The Hartree–Fock weight in 2,6-lutidine, from energy moments

2,6-Lutidine, C₇H₉N, has the SMILES Cc1cccc(C)n1, whose order numbers its heavy atoms. Its heavy atoms are held planar, with these (x, y, z) in Å and their images under x → −x and y → −y: C1 (0, −2.43, −1.02), C2 (0, −1.16, −0.20), C3 (0, −1.20, 1.20), C4 (0, 0, 1.90), N8 (0, 0, −0.88), H on C1 (−0.88, −3.04, −0.81), H on C1 (0, −2.18, −2.09). The other hydrogens lie on the outer bisectors, with C–H = 1.09 Å. π means odd in x. Ĥ is the Coulomb Hamiltonian of 8 of its 10 valence π electrons (50 electrons in all are frozen) in 8 orbitals: π₂² π₃² π₄² π₅² of Hartree–Fock (RHF) in 6-31G, and the lowest 4 of the 5 virtual π combinations closest to the STO-3G space. Its rounded integrals define a finite-basis problem, not the continuum one. Energies are in mEh, with totals counted from E(RHF) = −324.643 Eh. The Fock levels are π₂ −567 (42% on H), π₃ −499 (20% on H), π₄ −374, π₅ −328 (27% each on C3 and C5), π₆ 209 (34% on C4), π₇ 218 (26% each on C2 and C6), π₈ 431 (19% on C4) and π₉ 688 (49% on H). Percentages are uncertified weights of orbitals on atoms (all H together) and, below, of vectors in excitations i → a of the RHF determinant (only the largest are listed).

ψ is the lowest of 900 ¹A₁ states (in C₂v), with energy E₀. Bound w = |⟨Φ|ψ⟩|², for the RHF determinant Φ, from its Lanczos coefficients a_k (diagonal) and b_k, which encode its energy moments, and a sharp floor under the second level. Bounds are rounded outwards. Widths are taken from the printed bounds; other table entries, intermediate steps and diagnostics use unrounded values.

As exceptions, (V/D)², the share of the variance and the share of the slack come from the printed numbers.

The second ¹A₁ level (65% π₅ → π₇), rounded down, is β = 304. A verified Cholesky factorization of Ĥ − β plus a rank-one term proves that only ψ lies below it (this step needs the whole matrix, and is not timed below). So w is Φ's whole weight below 304. These are the heaviest excitations in ψ, each with the norm V and mean energy D of its part of ĤΦ, and the first-order weight (V/D)² (all uncertified):
excitation | coupling V | energy D | (V/D)² | weight in ψ
π₄ π₅ → π₆ π₇ | 96 | 752 | 0.016 | 0.021
π₄² → π₆² | 86 | 679 | 0.016 | 0.016
π₅² → π₇² | 76 | 623 | 0.015 | 0.016
π₃ π₄ → π₆ π₈ | 74 | 1197 | 0.0038 | 0.0081
π₃ π₅ → π₇ π₈ | 57 | 1127 | 0.0026 | 0.0062

Their V² make up 61% of the variance, b₁² = 225.44². With a₁ = 0, Cantelli's inequality gives w ≥ 304²/(304² + 225.44²) ≈ 0.645. Next, a₂ = 975.07, so the Ritz values are 487.535 ∓ √(487.535² + 225.44²) = −49.60 and 1024.67. As E₀ is below the first, averaging (Ĥ − 1024.67)² in Φ gives w ≤ (225.44² + 1024.67²)/1074.27² ≈ 0.954 (Gauss). For the other side, the pivots of the Lanczos matrix minus β start from d₁ = −304, with d₂ = 975.07 − 304 + 225.44²/304 = 838.3. Closing the chain with a* = β + b₂²/d₂ = 304 + 519.05²/838.3 = 625.4 makes β an eigenvalue, with the levels −76.2, 304 and 1372.6 (Gauss–Radau) and the lowest eigenvector (1, −0.3379, 0.2500). No spectrum with these moments has less weight below β (Chebyshev–Markov–Stieltjes), so w ≥ 1/(1 + 0.3379² + 0.2500²) ≈ 0.849.

Repeating this for 8 steps (3 ms to find a_k and b_k), the lowest levels also enclose E₀ (Lehmann, Ritz). The last column uses the uncertified w = 0.91809:
k | a_k | b_k | d_k | a* | E₀ ≥ | E₀ ≤ | w ≥ | w ≤ | width/(1 − w)
1 | 0 | 225 | −304 | 137 | −167.2 | 0 | 0.645 | 1 | 4.3
2 | 975 | 519 | 838 | 625 | −76.2 | −49.5 | 0.849 | 0.954 | 1.3
3 | 1597 | 754 | 972 | 889 | −64.6 | −58.3 | 0.897 | 0.932 | 0.43
4 | 1979 | 951 | 1090 | 1133 | −62.3 | −60.4 | 0.910 | 0.923 | 0.16
5 | 2378 | 969 | 1244 | 1058 | −61.60 | −61.10 | 0.9155 | 0.9195 | 0.049
6 | 2689 | 1101 | 1630 | 1048 | −61.38 | −61.24 | 0.9173 | 0.9186 | 0.016
7 | 2577 | 1111 | 1529 | 1111 | −61.313 | −61.278 | 0.91794 | 0.91831 | 0.0045
8 | 2305 | 1203 | 1194 | 1517 | −61.302 | −61.289 | 0.91806 | 0.91821 | 0.0018

At k = 3, 60% of the slack is in the lower bound, whose spectrum puts 0.065 at 304. The true second level has 0.0032, and the heaviest excited levels have 0.016 at 476 (27% π₃ → π₆), 0.029 at 504 (19% π₅² → π₇²) and 0.0061 at 854 (22% π₄ π₅ → π₆ π₇), uncertified. Lowering β to 121 or 12 would leave w ≥ 0.826 or 0.543. Knowing E₀ = −61.30 would give Eckart's w ≥ 304/365.30 ≈ 0.832, and Gordon's w ≤ 1/(1 + (61.30/225.44)²) ≈ 0.932, and then [0.904, 0.922] at k = 2, [0.9148, 0.9188] at k = 3 and [0.9171, 0.9183] at k = 4.